Three Coulomb attractions of strengths 1, 1 and 1 between masses 1, 12 and 12

In the 3D continuum (ħ = 1), three particles with masses 1, 12 and 12 have
H = p₁²/2 + p₂²/24 + p₃²/24 − 1/r₁₂ − 1/r₁₃ − 1/r₂₃.
E is the bottom of the spectrum at zero total momentum, with no exchange symmetry imposed.

Final and intermediate bounds are rounded outwards (lower ones down, upper ones up), with their coefficients rounded in the safe direction and the minima after the result to the nearest. Gaps come from the printed bounds.

1. Pairs. If the momentum k is conjugate to a separation r, then ak² − g/r is a hydrogen atom, so at least −g²/(4a). A sum of such terms is at least the sum of their minima. If each particle splits its kinetic energy equally among its pairs, they get a = 13/48, 13/48, 1/24, and E ≥ −(2/(13/48) + 1/(1/24))/4 = −102/13 ≥ −7.847.

2. Pairs at zero total momentum. Each of these momenta is conjugate to its pair's separation, and is squared using p₁ + p₂ + p₃ = 0:
k₁₂ = 0.95p₁ − p₂/20, k₁₂² = 0.95p₁² + p₂²/20 − 0.0475p₃²
k₁₃ = 0.95p₁ − p₃/20, k₁₃² = 0.95p₁² − 0.0475p₂² + p₃²/20
k₂₃ = p₂/2 − p₃/2, k₂₃² = −p₁²/4 + p₂²/2 + p₃²/2
The kinetic energy is at least 0.273k₁₂² + 0.273k₁₃² + 0.0819k₂₃², term by term:
p₁²: 0.95·0.273 + 0.95·0.273 − (1/4)·0.0819 ≤ 1/2
p₂²: 0.05·0.273 − 0.0475·0.273 + (1/2)·0.0819 ≤ 1/24
p₃²: −0.0475·0.273 + 0.05·0.273 + (1/2)·0.0819 ≤ 1/24
So E ≥ −(2/0.273 + 1/0.0819)/4 = −4000/819 ≥ −4.885.

3. Local energy. The positive ψ = exp(−12r₁₂/13 − 12r₁₃/13 − 6r₂₃) cancels every 1/r, and by Barta's inequality E is at least the least value of
Hψ/ψ = −6/13 − 6/13 − 3 − (144/169)·cos θ₁ − (6/13)·cos θ₂ − (6/13)·cos θ₃,
where θᵢ is the triangle's angle at i. With unit vectors eᵢ along the opposite sides, taken round the triangle, Σ wᵢ cos θᵢ = w₁w₂w₃(Σ 1/wᵢ² − |Σ eᵢ/wᵢ|²)/2. Dropping the square leaves ((144/169)·(6/13)/(6/13) + (144/169)·(6/13)/(6/13) + (6/13)·(6/13)/(144/169))/2 = 1321/1352. So E ≥ −4.901.

4. A trial state. Any state's mean energy bounds E from above. Put r₁₂ = x + y, r₁₃ = x + z, r₂₃ = y + z, with volume r₁₂r₁₃r₂₃ dx dy dz. For the weight exp(−αx − βy − γz), let Π = αβγ. In units of 1/Π³, the overlap (the integral of 1) is 2(α + β + γ)(αβ + αγ + βγ) − 4Π, and the integral of 1/r₁₂ is 2α²β² + (α + β + γ)Π. By parts, ψ = e^(−F) has ⟨p²⟩ = ⟨∇²F⟩/2. Take ψ = exp(−r₁₂ − r₁₃ − 13r₂₃/2).
ψ² has (α, β, γ) = (4, 15, 15), Π = 900 and overlap 2·34·345 − 4·900 = 19860. 1/r₁₂ gives 2·60² + 30600 = 37800, 1/r₁₃ gives 2·60² + 30600 = 37800 and 1/r₂₃ gives 2·225² + 30600 = 131850.
Then p₁² gives 37800 + 37800 = 75600, p₂² gives 37800 + (13/2)·131850 = 894825 and p₃² gives 37800 + (13/2)·131850 = 894825. The kinetic energy is (1/2)·75600 + (1/24)·894825 + (1/24)·894825 = 449475/4 and the net attraction is 37800 + 37800 + 131850 = 207450.
Multiplying the exponents by λ gives ⟨H⟩ ≤ 5.6581λ² − 10.445λ. At λ ≈ 0.9230, E ≤ −10.445²/(4·5.6581) ≤ −4.820.

Result: −4.885 ≤ E ≤ −4.820. Relative to the trial state's total binding, 4.820, the gaps are 62.8% (equal shares), 1.3% (tuned shares) and 1.7% (local energy). A large basis gives −4.821 (uncertified), 0.064 above the lower bound and 0.001 below the upper.

Since ⟨k²⟩ ≥ ⟨1/r⟩², step 2 also shows that the true ground state has Σ a(⟨1/r⟩ − g/(2a))² ≤ 4.885 − 4.820 = 0.065. Hence
⟨1/r₁₂⟩ lies within √(0.065/0.273) of 1/(2·0.273), so between 1.34 and 2.32; the trial state has 1.76.
⟨1/r₁₃⟩ lies within √(0.065/0.273) of 1/(2·0.273), so between 1.34 and 2.32; the trial state has 1.76.
⟨1/r₂₃⟩ lies within √(0.065/0.0819) of 1/(2·0.0819), so between 5.21 and 7.00; the trial state has 6.13.

Second case. Three particles with masses 1, 12 and 12 have
H = p₁²/2 + p₂²/24 + p₃²/24 − 1/r₁₂ − 1/r₁₃ − 2/r₂₃.

1. Pairs. If each particle splits its kinetic energy equally among its pairs, they get a = 13/48, 13/48, 1/24, and E ≥ −(2/(13/48) + 4/(1/24))/4 = −336/13 ≥ −25.85.

2. Pairs at zero total momentum.
k₁₂ = 0.99p₁ − p₂/100, k₁₂² = 0.99p₁² + p₂²/100 − 0.0099p₃²
k₁₃ = 0.99p₁ − p₃/100, k₁₃² = 0.99p₁² − 0.0099p₂² + p₃²/100
k₂₃ = p₂/2 − p₃/2, k₂₃² = −p₁²/4 + p₂²/2 + p₃²/2
The kinetic energy is at least 0.263k₁₂² + 0.263k₁₃² + 0.0832k₂₃², term by term:
p₁²: 0.99·0.263 + 0.99·0.263 − (1/4)·0.0832 ≤ 1/2
p₂²: 0.01·0.263 − 0.0099·0.263 + (1/2)·0.0832 ≤ 1/24
p₃²: −0.0099·0.263 + 0.01·0.263 + (1/2)·0.0832 ≤ 1/24
So E ≥ −(2/0.263 + 4/0.0832)/4 ≥ −13.93.

3. Local energy. The positive ψ = exp(−12r₁₂/13 − 12r₁₃/13 − 12r₂₃) cancels every 1/r, and by Barta's inequality E is at least the least value of
Hψ/ψ = −6/13 − 6/13 − 12 − (144/169)·cos θ₁ − (12/13)·cos θ₂ − (12/13)·cos θ₃,
where θᵢ is the triangle's angle at i. Dropping the square leaves ((12/13)·(12/13)/(144/169) + (12/13)·(144/169)/(12/13) + (12/13)·(144/169)/(12/13))/2 = 457/338. So E ≥ −14.28.

4. A trial state. Take ψ = exp(−r₁₂/2 − r₁₃/2 − 6r₂₃).
ψ² has (α, β, γ) = (2, 13, 13), Π = 338 and overlap 2·28·221 − 4·338 = 11024. 1/r₁₂ gives 2·26² + 9464 = 10816, 1/r₁₃ gives 2·26² + 9464 = 10816 and 1/r₂₃ gives 2·169² + 9464 = 66586.
Then p₁² gives (1/2)·10816 + (1/2)·10816 = 10816, p₂² gives (1/2)·10816 + 6·66586 = 404924 and p₃² gives (1/2)·10816 + 6·66586 = 404924. The kinetic energy is (1/2)·10816 + (1/24)·404924 + (1/24)·404924 = 117455/3 and the net attraction is 10816 + 10816 + 2·66586 = 154804.
Multiplying the exponents by λ gives ⟨H⟩ ≤ 3.5515λ² − 14.042λ. At λ ≈ 1.977, E ≤ −14.042²/(4·3.5515) ≤ −13.87.

Result: −13.93 ≤ E ≤ −13.87. Relative to the trial state's total binding, 13.87, the gaps are 86.4% (equal shares), 0.43% (tuned shares) and 3.0% (local energy). A large basis gives −13.89 (uncertified).

In the trial state at λ = 1.977, ⟨p₁²⟩ ≈ 3.8348, ⟨p₂²⟩ ≈ 143.56 and ⟨p₃²⟩ ≈ 143.56. The pair terms of step 2 then average:
12: 0.263·3.8108 − 1.9397 ≈ −0.94, against the minimum −0.95
13: 0.263·3.8108 − 1.9397 ≈ −0.94, against the minimum −0.95
23: 0.0832·142.60 − 2·11.941 ≈ −12.02, against the minimum −12.02